Barta bounds for the 2sσ level of NeN¹⁶⁺ at R = 0.4

An electron in ℝ³ has H = −½Δ − 10/r_A − 7/r_B in atomic units, with A and B fixed 0.4 apart. With ξ = (r_A+r_B)/0.4 and η = (r_B−r_A)/0.4, 2sσ is f(ξ)g(η), where f has one node and g has no node. We enclose its energy E without any integral.

Bounds are rounded outwards (lower ones down, upper ones up). Gaps come from the printed bounds.

For E = −(25/2)p², 2r_Ar_B(H−E) acts on fg as the sum of
X = −(ξ²−1)∂² − 2ξ∂ + p²(ξ²−1) − 6.8ξ and Y = −(1−η²)∂² + 2η∂ + p²(1−η²) − 1.2η.
X's second eigenvalue α and Y's lowest β grow with p and cancel at 2sσ, so α + β ≥ 0 at some p proves E ≥ −(25/2)p². Barta's inequality, applied between the nodes, keeps them within the ranges of Xf/f and Yg/g for trial functions with the right numbers of nodes. These ratios have poles unless Xf and Yg vanish at the nodes.

From below, take p = 1.37, t = (ξ−1)/(ξ+1) in [0,1), and f = (ξ+1)^(1.49) e^(−1.37ξ)h(t). Then Xf/f has the term (2.74×2.49 − 6.8)ξ ≥ 0.0226, and the rest is −5.573 − 2.220t − [t(1−t)²h″ + (1 − 4.5t − 1.98t²)h′]/h. Put h = (t−0.205)exp(∫v dt) with v ≈ 0.022, which makes Xf vanish at 0.205. That makes the rest
−0.717 − 0.062t + 0.0005t² − 0.0005t³,
which runs from −0.717 at t = 0 to −0.779 at 1. Adding the ξ term's 0.0226, α ≥ −0.76.
Put g = exp(∫v dη) with v = 0.64 + 0.42η. Then Yg/g = 1.877 − 1.2η − 1.877η² − (1−η²)(0.830 + 0.538η + 0.176η²) + 2η(0.64 + 0.42η)
= 1.047 − 0.458η − 0.384η² + 0.538η³ + 0.176η⁴,
whose turning and end values are 0.760 at η = −1, 1.140 at −0.36, 0.765 at 0.68 and 0.920 at 1. So β ≥ 0.76, α + β ≥ 0, and E ≥ −(25/2)(1.37)² ≥ −23.47. Here and below, coefficients are shown rounded, but each step and value uses the exact ones.

From above, take p = 1.347, and f = (ξ+1)^(1.52) e^(−1.347ξ)h(t). Then Xf/f has the term (2.694×2.52 − 6.8)ξ ≤ −0.01112, and the rest is −5.6149 − 2.3104t − [t(1−t)²h″ + (1 − 4.348t − 2.04t²)h′]/h. Put h = (t−0.211)exp(∫v dt) with v ≈ 0.0314, which makes Xf vanish at 0.211. That makes the rest
−0.9070 − 0.0225t + 0.0032t² − 0.001t³,
which runs from −0.9070 at t = 0 to −0.9272 at 1. Adding the ξ term's −0.01112, α ≤ −0.918.
Put g = exp(∫v dη) with v = 0.86 + 0.19η. Then Yg/g = 1.8144 − 1.2η − 1.8144η² − (1−η²)(0.9296 + 0.3268η + 0.0361η²) + 2η(0.86 + 0.19η)
= 0.8848 + 0.1932η − 0.5409η² + 0.3268η³ + 0.0361η⁴,
whose turning and end values are −0.1400 at η = −1, 0.9047 at 0.23, 0.8747 at 0.76 and 0.9000 at 1. So β ≤ 0.905, α + β ≤ −0.013, and E ≤ −(25/2)(1.347)² ≤ −22.68.

At p = 1.37, α's floor −0.76 becomes −1.99 with the node 0.205 at 0.195 and −1.13 with the node 0.205 at 0.215. At p = 1.37, β's floor 0.76 becomes −0.36 without the coefficient 0.64 and −0.08 without the coefficient 0.42. Without (ξ+1)^(1.49), Xf/f would fall like −4.06ξ and give no bound.

Tuning p, the nodes and the polynomials in the two exponents, of the listed degrees in t and η, gives these bounds on E. It starts from a fit to the finite-difference results below. The slack is how far the floors lie under α and β at the true p.
degrees | lower | upper | gap/(−E) | slack under α, β | time
1, 0 | −30.3 | −20.0 | 45% | 9×10⁻⁵, 2 | 50 ms
1, 1 | −25.8 | −22.5 | 14% | 9×10⁻⁵, 0.9 | 60 ms
2, 2 | −23.25 | −22.76 | 2.1% | 3×10⁻⁵, 0.1 | 70 ms
2, 3 | −22.952 | −22.903 | 0.21% | 3×10⁻⁵, 0.009 | 50 ms
3, 4 | −22.933 | −22.917 | 0.070% | <10⁻⁶, 0.003 | 70 ms
4, 6 | −22.92609 | −22.92565 | 0.0019% | <10⁻⁶, 8×10⁻⁵ | 70 ms
5, 8 | −22.925891 | −22.925820 | 0.00031% | <10⁻⁶, 1×10⁻⁵ | 90 ms

Finite differences, uncertified, give E ≈ −22.9259 and α = −β ≈ −0.8566, with f vanishing at t ≈ 0.209. At degree 2, the best Yg/g touches its floor at −1.00 (weight 0.14) and 0.67 (weight 0.86), the weights being the Lagrange multipliers of the search for the highest floor. As a distribution these have ⟨η⟩ = 0.44 and ⟨η²⟩ = 0.53, against the true 0.46 and 0.45.